Weighted clusters for the SU(4) Heisenberg model on the bilayer Shastry–Sutherland lattice, J = (1, 1, 1)

SU(4) spins, each with four colours, sit on the infinite bilayer Shastry–Sutherland lattice. Its 2D cell has eight sites (A1 to A8), and A2(0,1) is A2 shifted by (0,1) cells. Each cell's 24 bonds form three symmetry classes:
class 1, J₁ = 1: A1–A2, A1–A2(0,1), A1–A3, A1–A3(−1,0), A2–A4, A2–A4(−1,0), A3–A4, A3–A4(0,1), A5–A6, A5–A6(1,0), A5–A8, A5–A8(0,−1), A6–A7, A6–A7(0,−1), A7–A8, A7–A8(−1,0) (in a layer, making separate nets)
class 2, J₂ = 1: A1–A4(−1,1), A2–A3, A5–A7(1,−1), A6–A8 (in a layer, making dimers)
class 3, J₃ = 1: A1–A7, A2–A6, A3–A8, A4–A5 (rungs, making dimers)
H = Σ J Pᵢⱼ counts each bond once. Pᵢⱼ swaps two sites' colours. Bound the ground-state energy per site, e.

Bounds are rounded outwards (lower ones down, upper ones up), and a tiny safety margin can shift even round values. Gaps and percentages come from the printed numbers.

Let p₁, p₂, p₃ be the means of ⟨P⟩ over each class. Then e = 2p₁ + 0.5 p₂ + 0.5 p₃. The contents of Young diagrams with at most four rows show 4p₁ + p₂ + p₃ ≥ −3 on a six-arm star (A1, A2, A3, A7, A2(0,1), A3(−1,0), A4(−1,1)). Multiplying by 0.5 gives e ≥ −1.5000.

Any state bounds e from above. These repeat a unit along the given cell vectors, perhaps with commuting or disjoint gates on top, so that interval arithmetic can evaluate them on the infinite lattice.
optimized unit | repeated by | e ≤
eight unentangled spins | (1,0) (0,1) | 10⁻⁶
two 8-site clusters | (1,1) (1,−1) | −0.9249
one 8-site cluster joined by four 2-site gates | (1,0) (0,1) | −0.9249

For Anderson's cluster bound, spread one cell's total couplings, 16 for p₁, 4 for p₂ and 4 for p₃, over the matching terms in a cluster, to make an operator W. Averaged over its symmetry copies, ⟨W⟩ = 8e in the ground state, so e ≥ λ/8 for its lowest eigenvalue λ. The weights can be tuned, and other terms added with weights that cancel over equivalent places, since neither changes that average. These are four of 28 clusters tried with tuned weights, each the best trade-off of bound and simplicity in its size range, except III, picked as a weaker contrast:
I, A1 with five of its six neighbours: A1, A7, A2, A3, A2(0,1), A3(−1,0)
II, A1 with its six neighbours: A1, A4(−1,1), A7, A2(0,1), A3(−1,0), A2, A3
III, a square with four of its twelve neighbours: A1, A7, A5(−1,1), A4(−1,1), A2(0,1), A3(−1,0), A6(0,1), A8(−1,0)
IV, a class-2 bond with its eight neighbours: A1, A4(−1,1), A2(0,1), A3(−1,0), A7, A5(−1,1), A2, A3, A2(−1,1), A3(−1,1)

The table has certified lower bounds on e, with the number of free weights in brackets. The gap is from a row's best bound to the best trial state's energy, relative to 1.6749, that state's depth below the infinite-temperature energy 0.75.
cluster | sites | bonds by class | equal weights | tuned weights | added pair terms | added three-site terms | gap | seconds
I | 6 | 4+1+1 | −2.0001 | −2.0001 (1) | −2.0001 (2) | none free | 64% | 0.4
II | 7 | 6+2+1 | −2.0031 | −1.5001 (3) | −1.5001 (4) | −1.5001 (6) | 34% | 0.4
III | 8 | 8+2+4 | −2.4283 | −2.4235 (1) | none free | none free | 89% | 0.4
IV | 10 | 8+4+2 | −1.8257 | −1.4961 (3) | −1.4945 (4) | not run | 34% | 6
On IV, tuned weights close 37% of the gap from −1.8257 and added pair terms 0.18%. The 7 sites of II beat the 8 of III by 0.9234.

Number the sites of II from 1 to 7. Each row's terms share its weight evenly.
for | terms | equal weight | mean in a ground state of that W | tuned weight
p₁ | 1–4, 1–5 | 16/3 | −0.254 | 8
p₁ | 1–6, 1–7 | 16/3 | −0.695 | 8
p₁ | 2–4, 2–5 | 16/3 | −0.998 | 0
p₂ | 1–2 | 2 | −0.180 | 4
p₂ | 6–7 | 2 | −1.000 | 0
p₃ | 1–3 | 4 | −0.820 | 4
Equal weights let p₁ be −0.998 on 2–4 but −0.254 on the equivalent 1–4. Tuning gives these two terms the weights 0 and 4.0, and both means become −0.494 in a mixture of the tuned W's lowest states. For the Young diagrams [2,2,2,1], [3,2,1,1], [4,1,1,1], [3,3,1], [4,2,1], W's lowest levels are −12.0000, −12.0000, −12.0000, −8.0000, −8.0000, and no other sector goes below the least of them. With these rounded weights, interval Cholesky factorization proves W ≥ −12.0001, so e ≥ −1.5001.

The best lower bound is the table's entry for IV with added pair terms, whose certificate isn't printed. So −1.4945 ≤ e ≤ −0.9249, which is 0.9249 to 1.4945 below the unentangled state's 0.
uncertified mean | optimum of cluster IV | best trial state | difference × coefficient in e
p₁ | −0.5429 | −0.3235 | 0.4388
p₂ | −0.3518 | −0.3231 | 0.0144
p₃ | −0.4655 | −0.2329 | 0.1163
The last column adds up to 0.5695, which differs from cluster IV's gap of 0.5696 owing to rounding.

Retuning cluster II, without added terms, at other values of J₃ gives these bounds, beside its uncertified means:
J₃ | e ≥ | p₁ | p₂ | p₃
0.25 | −1.4838 | −0.58 | −0.69 | 0.09
0.5 | −1.4784 | −0.57 | −0.67 | −0.0003
0.75 | −1.4839 | −0.56 | −0.66 | −0.09
1.25 | −1.6250 | −0.38 | −0.47 | −1.00
1.5 | −1.7500 | −0.38 | −0.48 | −1.00
2 | −2.0000 | −0.38 | −0.49 | −1.00